Is the CCSD density matrix that of any state? HAsSe with As–Se at 2.6 Å, (12e, 9o)

The model geometry is Cs, with these bond lengths in Å: As–Se 2.18; As–H 1.55. Angle: H–As–Se 100°. From there As–Se is set to 2.6 Å, the pieces moving rigidly. H is the Coulomb Hamiltonian of 12 electrons in the 9 natural orbitals of a ¹A′ CASSCF/cc-pVDZ solution, with 28 inner orbitals (20 a′, 8 a″) kept full. This finite model is defined by its integrals in double precision, and its lower bounds say nothing about the continuum.

Orbitals (Cs labels; main atomic weights):
1 (a′): σ(As–Se); Se 4s 63%, Se 4p 24%
2 (a′): on Se; Se 4p 68%, Se 4s 29%
3 (a′): on As; As 4s 78%, Se 4p 9%
4 (a′): σ(As–H); As 4p 52%, H 1s 45%
5 (a′): σ(As–Se); Se 4p 54%, As 4p 44%
6 (a″): π(As–Se); Se 4p 55%, As 4p 45%
7 (a″): π*(As–Se); As 4p 55%, Se 4p 45%
8 (a′): σ*(As–Se); As 4p 50%, Se 4p 41%
9 (a′): σ*(As–H); H 1s 47%, As 4p 44%

The determinant Φ with occupations |222222000⟩ lies at −4634.4980 hartree. E is H's lowest singlet eigenvalue, in millihartree (mEh) from there, and −E will be called the correlation energy. Which positivity conditions do the CCSD moments break, and does that take the CCSD energy below E?

Energy bounds are rounded outwards (lower ones down, upper ones up), and the Hartree–Fock, MP2, CCSD and CCSD(T) energies towards E. The bounds' gaps, and the percentages that follow, come from the printed numbers.

⟨H⟩ is linear in the one- and two-electron density matrices (the moments), so its minimum under conditions that every state obeys is a lower bound, here certified in interval arithmetic. The minimizing moments are called the optimum. With annihilators a, occupations n = a†a and their total N, ⟨B†B⟩ ≥ 0 for any linear combination B of monomials aa (D), a†a† (Q) or a†a (G). For aaa (T1) or a†aa (T2), the three-electron terms cancel in ⟨B†B + BB†⟩ ≥ 0. The moments are spin-invariant, and obey the sum rules ⟨X(N − 12)⟩ = ⟨XS_z⟩ = 0 for X = 1 or a†a.

Full CI (1,316 ¹A′ functions) gives a state Ψ with the leading weights |222222000⟩ 0.802, |222220200⟩ 0.118, |222211110⟩ 0.028, |222202020⟩ 0.017, |222022002⟩ 0.012, |222200220⟩ 0.0078. Ψ proves E ≤ −112.044 and is numerically exact, so a lower bound's gap to that is its own slack. MP2, CCSD (iterated from the CISD amplitudes) and CCSD(T) are floating-point values for the same H, on the restricted Hartree–Fock solution that Φ relaxes to. Its HOMO–LUMO gap is 0.27 hartree. In mEh from Φ, it lies at −1.895, MP2 at −85.637, CCSD at −108.206 and CCSD(T) at −111.041.

The CCSD moments are symmetrized matrix elements between its left (Λ) and right states. They obey the sum rules and give its energy, but since the two states differ, squares need not be positive. Like the optima, they are uncertified. In this selection, n with no arrow counts both spins, and S is an orbital's spin.
rounded mean of | Ψ | CCSD | DQG+T1+T2 | DQG
n₁ | 1.998 | 1.998 | 1.997 | 1.992
n₂ | 1.997 | 1.998 | 1.996 | 1.983
n₃ | 1.991 | 1.992 | 1.990 | 1.978
n₄ | 1.967 | 1.968 | 1.967 | 1.956
n₅ | 1.917 | 1.928 | 1.913 | 1.906
n₆ | 1.710 | 1.719 | 1.713 | 1.715
n₇ | 0.296 | 0.285 | 0.293 | 0.327
n₈ | 0.088 | 0.077 | 0.093 | 0.103
n₉ | 0.036 | 0.036 | 0.037 | 0.042
a†₇↑a†₇↓a₆↓a₆↑ | −0.325 | −0.326 | −0.322 | −0.318
a†₈↑a†₈↓a₅↓a₅↑ | −0.149 | −0.146 | −0.153 | −0.155
a†₉↑a†₉↓a₄↓a₄↑ | −0.122 | −0.122 | −0.122 | −0.133
S₇·S₈ | −0.017 | −0.019 | −0.017 | −0.023
S₅·S₆ | −0.017 | −0.018 | −0.017 | −0.022

An eigenvalue is the least value of a condition's mean square over B with coefficients of norm 1. For the CCSD moments:
condition | eigenvalue | its operator B
D | −0.0014 | 0.80 a₈↓a₈↑ − 0.54 a₇↓a₇↑ − 0.20 a₆↓a₆↑ + 0.11 a₅↓a₅↑ + …
Q | −0.0016 | 0.68 a†₆↑a†₆↓ − 0.66 a†₅↑a†₅↓ + 0.25 a†₇↑a†₇↓ − 0.10 a†₈↑a†₈↓ + …
G | −0.0025 | 0.60 a†₅↑a₈↑ + 0.60 a†₅↓a₈↓ + 0.36 a†₆↑a₇↑ + 0.36 a†₆↓a₇↓ + …
T1 | −0.0014 | 0.65 a₈↓a₈↑a₁↑ − 0.47 a₇↓a₇↑a₁↑ + 0.36 a₈↓a₈↑a₂↑ − 0.27 a₇↓a₇↑a₂↑ + 0.22 a₇↓a₇↑a₃↑ + …
T2 | −0.0044 | 0.46 n₇↓a₆↑ − 0.46 a†₆↓a₇↓a₇↑ + 0.43 n₇↑a₆↑ − 0.39 n₆↓a₆↑ − 0.23 a†₈↑a₇↑a₅↑ + …

CCSD violates D, for example on orbitals 5 [σ(As–Se)], 6 [π(As–Se)], 7 [π*(As–Se)] and 8 [σ*(As–Se)]. Take B₁ = a₆↓a₅↑, B₂ = a₆↑a₅↓ and B₃ = a₈↓a₇↑.
rounded mean of | Ψ | CCSD
B₁†B₁ = n₅↑n₆↓ | 0.83469 | 0.83607
B₂†B₂ = n₅↓n₆↑ | 0.83469 | 0.83607
B₃†B₃ = n₇↑n₈↓ | 0.02203 | 0.01308
B₁†B₂ = a†₅↑a†₆↓a₆↑a₅↓ | −0.01108 | −0.01222
B₁†B₃ = a†₅↑a†₆↓a₈↓a₇↑ | 0.05667 | 0.06209
B₂†B₃ = a†₅↓a†₆↑a₈↓a₇↑ | −0.09687 | −0.08650
For B = 2B₁ − 3B₂ − 27B₃, the last column gives ⟨B†B⟩ = 4×0.83607 + 9×0.83607 + 729×0.01308 + 12×0.01222 − 108×0.06209 − 162×0.08650 = −0.16785, against 5.23050 in Ψ.

CCSD violates Q, for example on orbitals 5 [σ(As–Se)] and 8 [σ*(As–Se)]. Take B₁ = a†₈↑a†₈↓ and B₂ = a†₅↑a†₅↓.
rounded mean of | Ψ | CCSD
B₁†B₁ = (1−n₈↑)(1−n₈↓) = 1 − n₈↑ − n₈↓ + n₈↑n₈↓ | 0.9396 | 0.9468
B₂†B₂ = (1−n₅↑)(1−n₅↓) = 1 − n₅↑ − n₅↓ + n₅↑n₅↓ | 0.0254 | 0.0219
B₁†B₂ = a₈↓a₈↑a†₅↑a†₅↓ = a†₅↑a†₅↓a₈↓a₈↑ | −0.1489 | −0.1458
In the last column the cross term's size exceeds the Cauchy–Schwarz limit √(0.9468×0.0219) = 0.1440. For B = B₁ + 6B₂, ⟨B†B⟩ = 0.9468 + 36×0.0219 − 12×0.1458 = −0.0144, against 0.0672 in Ψ.

CCSD violates G, for example on orbitals 5 [σ(As–Se)], 6 [π(As–Se)], 7 [π*(As–Se)] and 8 [σ*(As–Se)]. Take B₁ = a†₈↑a₅↓, B₂ = a†₆↑a₇↓ and B₃ = a†₅↑a₈↓.
rounded mean of | Ψ | CCSD
B₁†B₁ = n₅↓(1−n₈↑) = n₅↓ − n₅↓n₈↑ | 0.9432 | 0.9513
B₂†B₂ = (1−n₆↑)n₇↓ = n₇↓ − n₆↑n₇↓ | 0.1329 | 0.1301
B₃†B₃ = (1−n₅↑)n₈↓ = n₈↓ − n₅↑n₈↓ | 0.0287 | 0.0260
B₁†B₂ = a†₅↓a₈↑a†₆↑a₇↓ = −a†₅↓a†₆↑a₈↑a₇↓ | −0.0567 | −0.0621
B₁†B₃ = a†₅↓a₈↑a†₅↑a₈↓ = −a†₅↑a†₅↓a₈↓a₈↑ | 0.1489 | 0.1458
B₂†B₃ = a†₇↓a₆↑a†₅↑a₈↓ = −a†₅↑a†₇↓a₈↓a₆↑ | −0.0275 | −0.0331
For B = B₁ − B₂ − 7B₃, the last column gives ⟨B†B⟩ = 0.9513 + 0.1301 + 49×0.0260 + 2×0.0621 − 14×0.1458 − 14×0.0331 = −0.0250, against 0.1262 in Ψ.

CCSD violates T1, for example on orbitals 1, 5 [σ(As–Se)], 6 [π(As–Se)], 7 [π*(As–Se)] and 8 [σ*(As–Se)]. Take B₁ = a₅↓a₅↑a₁↑, B₂ = a₆↓a₆↑a₁↑, B₃ = a₇↓a₇↑a₁↑ and B₄ = a₈↓a₈↑a₁↑ (braces are anticommutators).
rounded mean of | Ψ | CCSD
{B₁†, B₁} = n₁↑n₅↑n₅↓ + (1−n₁↑)(1−n₅↑)(1−n₅↓) = 1 − n₁↑ − n₅↑ − n₅↓ + n₁↑n₅↑ + n₁↑n₅↓ + n₅↑n₅↓ | 0.9418 | 0.9487
{B₂†, B₂} = n₁↑n₆↑n₆↓ + (1−n₁↑)(1−n₆↑)(1−n₆↓) | 0.8381 | 0.8435
{B₃†, B₃} = n₁↑n₇↑n₇↓ + (1−n₁↑)(1−n₇↑)(1−n₇↓) | 0.1320 | 0.1277
{B₄†, B₄} = n₁↑n₈↑n₈↓ + (1−n₁↑)(1−n₈↑)(1−n₈↓) | 0.0277 | 0.0237
{B₁†, B₂} = [n₁↑ + (1−n₁↑)]a†₅↑a†₅↓a₆↓a₆↑ = a†₅↑a†₅↓a₆↓a₆↑ | 0.0088 | 0.0105
{B₁†, B₃} = [n₁↑ + (1−n₁↑)]a†₅↑a†₅↓a₇↓a₇↑ = a†₅↑a†₅↓a₇↓a₇↑ | −0.0186 | −0.0203
{B₁†, B₄} = [n₁↑ + (1−n₁↑)]a†₅↑a†₅↓a₈↓a₈↑ = a†₅↑a†₅↓a₈↓a₈↑ | −0.1489 | −0.1458
{B₂†, B₃} = [n₁↑ + (1−n₁↑)]a†₆↑a†₆↓a₇↓a₇↑ = a†₆↑a†₆↓a₇↓a₇↑ | −0.3252 | −0.3256
{B₂†, B₄} = [n₁↑ + (1−n₁↑)]a†₆↑a†₆↓a₈↓a₈↑ = a†₆↑a†₆↓a₈↓a₈↑ | −0.0177 | −0.0181
{B₃†, B₄} = [n₁↑ + (1−n₁↑)]a†₇↑a†₇↓a₈↓a₈↑ = a†₇↑a†₇↓a₈↓a₈↑ | 0.0103 | 0.0118
For B = B₁ − 2B₂ − 6B₃ + 7B₄, the last column gives ⟨B†B + BB†⟩ = 0.9487 + 4×0.8435 + 36×0.1277 + 49×0.0237 − 4×0.0105 + 12×0.0203 − 14×0.1458 − 24×0.3256 + 28×0.0181 − 84×0.0118 = −0.0572, against 0.3325 in Ψ.

CCSD violates T2, for example on orbitals 1, 5 [σ(As–Se)], 6 [π(As–Se)], 7 [π*(As–Se)] and 8 [σ*(As–Se)]. Take B₁ = a†₈↓a₅↑a₁↑, B₂ = a†₆↓a₇↑a₁↑ and B₃ = a†₅↓a₈↑a₁↑.
rounded mean of | Ψ | CCSD
{B₁†, B₁} = n₁↑n₅↑(1−n₈↓) + (1−n₁↑)(1−n₅↑)n₈↓ = n₈↓ + n₁↑n₅↑ − n₁↑n₈↓ − n₅↑n₈↓ | 0.94280 | 0.95093
{B₂†, B₂} = n₁↑(1−n₆↓)n₇↑ + (1−n₁↑)n₆↓(1−n₇↑) | 0.13323 | 0.13045
{B₃†, B₃} = n₁↑(1−n₅↓)n₈↑ + (1−n₁↑)n₅↓(1−n₈↑) | 0.02904 | 0.02633
{B₁†, B₂} = −[n₁↑ + (1−n₁↑)]a†₅↑a†₆↓a₈↓a₇↑ = −a†₅↑a†₆↓a₈↓a₇↑ | −0.05667 | −0.06209
{B₁†, B₃} = −[n₁↑ + (1−n₁↑)]a†₅↑a†₅↓a₈↓a₈↑ = −a†₅↑a†₅↓a₈↓a₈↑ | 0.14887 | 0.14583
{B₂†, B₃} = −[n₁↑ + (1−n₁↑)]a†₅↓a†₇↑a₈↑a₆↓ = −a†₅↓a†₇↑a₈↑a₆↓ | −0.02747 | −0.03310
For B = 2B₁ − 3B₂ − 14B₃, the last column gives ⟨B†B + BB†⟩ = 4×0.95093 + 9×0.13045 + 196×0.02633 + 12×0.06209 − 56×0.14583 − 84×0.03310 = −0.06335, against 0.69795 in Ψ.

The lower bounds L are:
conditions | L | gap over −E | seconds
DQ | −515.073 | 360% | 0.4
DQG | −125.290 | 12% | 0.7
DQG+T1 | −120.918 | 7.9% | 1.8
DQG+T1+T2 | −112.934 | 0.79% | 15
Each comes with an identity ⟨H⟩ − L = a sum of squares, which holds for any moments that obey the sum rules. Split by condition, the certificates found give, in mEh:
certificate | moments | D | Q | G | T1 | T2 | rounding | ⟨H⟩ − L
DQ | Ψ | 57.912 | 345.116 | – | – | – | 0.001 | 403.029
DQ | CCSD | 57.410 | 349.458 | – | – | – | −0.001 | 406.867
DQG | Ψ | 0.336 | 3.695 | 9.214 | – | – | 0.001 | 13.246
DQG | CCSD | 0.302 | 4.048 | 12.734 | – | – | 0.000 | 17.084
DQG+T1 | Ψ | 0.000 | 2.172 | 3.974 | 2.727 | – | 0.001 | 8.874
DQG+T1 | CCSD | 0.000 | 2.341 | 7.841 | 2.531 | – | −0.001 | 12.712
DQG+T1+T2 | Ψ | 0.006 | 0.042 | 0.048 | 0.001 | 0.792 | 0.001 | 0.890
DQG+T1+T2 | CCSD | 0.007 | 0.160 | 0.264 | 0.002 | 4.296 | −0.001 | 4.728

CCSD is at least 3.838 mEh above E (about 3.4% of −E), although no state has its moments. CCSD(T) is at least 1.003 mEh above E (about 0.90% of −E). MP2 is at least 26.407 mEh above E (about 24% of −E).